Jaynes–Cummings–Hubbard model on the two-leg ladder at filling 1

Each site of the infinite two-leg ladder holds any number of photons a, and one two-level atom with lowering operator σ, so that n = a†a + σ†σ counts excitations. A site has 2 leg bonds and 1 rung bond.
H = −Σ_leg K_ij − 2 Σ_rung K_ij + Σ u_i, with K_ij = a_i†a_j + h.c. and u = −20(a†σ + σ†a).
Bound e, the lowest energy per site at mean density ⟨n⟩ = 1.

Bounds and percentage ranges are rounded outwards (lower ends down, upper ends up). Gaps and other percentages come from the printed numbers.

Anderson's bound writes H as a sum of overlapping cluster Hamiltonians h, each at least its lowest level. A chemical potential handles the density: replacing u by v = u + 13.5n shifts e by 13.5. Each h conserves N = Σ n, so small N can be diagonalized (levels at or near the minimum are rounded down, to certified floors). For the tail of large N, h is bounded by a sum of one-site floors, since ±K_ij ≤ n_i + n_j, and a tangent to the lower polariton, −20√n, gives u ≥ −15 − (20/3)n.
A leg bond has h = −K₁₂ + ¼(v₁ + v₂). On |σ, σ⟩, |a, σ⟩, |a, a⟩, |aσ, 0⟩, |a², 0⟩ (symmetrized) it is [27/4, −5√2, 0, 0, 0; −5√2, 27/4, −5√2, −1, 0; 0, −5√2, 27/4, 0, −2; 0, −1, 0, 27/4, −5√2; 0, 0, −2, −5√2, 27/4]. For N = 0…5 the lowest levels are 0, −2.15, −3.6979, −3.674, −3.254, −2.589. For whole n the floor is (17/24)n − 3.75 ≥ 0.7n − 3.75 on each end, so h ≥ 0.7N − 7.5, which is at least −3.3 from N = 6 on.
A rung bond has 2 times the h of a leg bond.
So e ≥ −13.5 − 3.6979 + 1/2 × (−7.3958) ≥ −20.896.

For the star of bonds around a site, let h be 0.67u + 10.78n at the centre, plus the mean of 0.14u + 2.74n − K over its 2 leg neighbours, plus 0.19u + 3.34n − K for its rung neighbour. For N = 0…7 the lowest levels are 0, −2.82, −3.469, −3.638, −3.6835, −3.262, −2.722, −2.102, and none is below −1.421 from there to N = 29. For whole n the floor is (647/150)n − 10.05 ≥ 0.39n − 10.05 on the centre, (121/300)n − 1.05 ≥ 0.39n − 1.05 on each of 2 tips and (161/150)n − 2.85 ≥ 0.39n − 2.85 on one tip, so h ≥ 0.39N − 15, which is at least −3.3 from N = 30 on. The stars add up to H with u replaced by u + 16.86n, so e ≥ −16.86 − 3.6835 ≥ −20.544.

Trial states bound e from above. The best Gutzwiller product of one-site states that was found has probabilities P(0), P(1), … ≈ 0.070, 0.861, 0.067, 0.002, <0.001, … with |⟨a⟩| = 0.49 and |⟨σ⟩| = 0.30. From its unrounded amplitudes, on-site energy −19.162 and hopping −0.943 give e ≤ −20.105. Products of clusters of 2 sites, holding all the rung bonds, give −20.253. A pair gas starts from n = 1 everywhere, each site in its lowest state, with energy −20. Exciting a bond to the normalized first-order correction to its two sites costs Δ = 200/17, with matrix element τ = 1.213 and 2.425 on leg and rung bonds. Let ψ be the square root of a distribution that excites disjoint bonds with weight y² each, y = 0.093 and 0.19. As ψ ≥ 0 and no off-diagonal element of H is positive, other hops can be dropped, and a bond that is excited with probability w adds at most w(Δ − 2τ/y). The monomer–dimer recursion gives w ≥ 0.007875 and 0.03375. With 1 and 1/2 bonds per site that adds at most −0.345, so e ≤ −20.345. Matrix-product states of bond dimension 2, 4, 8 and 12 give −20.253, −20.401, −20.423 and −20.424.

In the table, a cluster's bonds first have equal weights within a class, each with its share of its ends. Then each u, n and bond gets its own weight. The chemical potential is optimized for every entry. Sectors up to the listed N (lower for a row's smaller clusters) are certified one by one, on symmetric states, which hold the lowest level by Perron–Frobenius. An asterisk means that the tail's floor is reached, so a higher N could do better. Gaps from the reweighted bounds to −20.424 are relative to T = 0.954, the size of the hopping energy in the matrix-product state.
clusters | sites | N ≤ | states in the largest sector | e ≥ (equal) | e ≥ (reweighted) | gap | seconds
bonds | 2, 2 | 18 | 37 | −20.896 | −20.896 | 49% | 0.2
pairs of adjacent bonds of one class + rung bonds | 3, 2 | 12 | 301 | −20.791 | −20.774 | 37% | 0.6
stars | 4 | 26 | 24181 | −20.582 | −20.543* | 12% | 21
4-rings | 4 | 12 | 1186 | −20.571 | −20.571 | 15% | 0.3

For the stars, leaving the weights of n or of u unoptimized gives −20.570 or −20.582. With all weights free, also making equivalent sites agree on every P(n) up to n = 4 gives −20.540. Thus −20.540 ≤ e ≤ −20.424, and the Gutzwiller bound is too high by 33% to 46% of T.

With the hopping scaled by s, using reweighted 4-rings:
s | e ≥ | Gutzwiller e ≤
1/4 | −20.032 | −20.000
1/2 | −20.131 | −20.000
3/4 | −20.307 | −20.000
5/4 | −20.928 | −20.428
3/2 | −21.367 | −20.874
2 | −22.434 | −21.971
As e is concave in s, the true hopping energy at s = 1 is at least (−21.367 + 20.424)/0.5 = −1.886 and at most (−20.424 + 20.131)/0.5 = −0.586.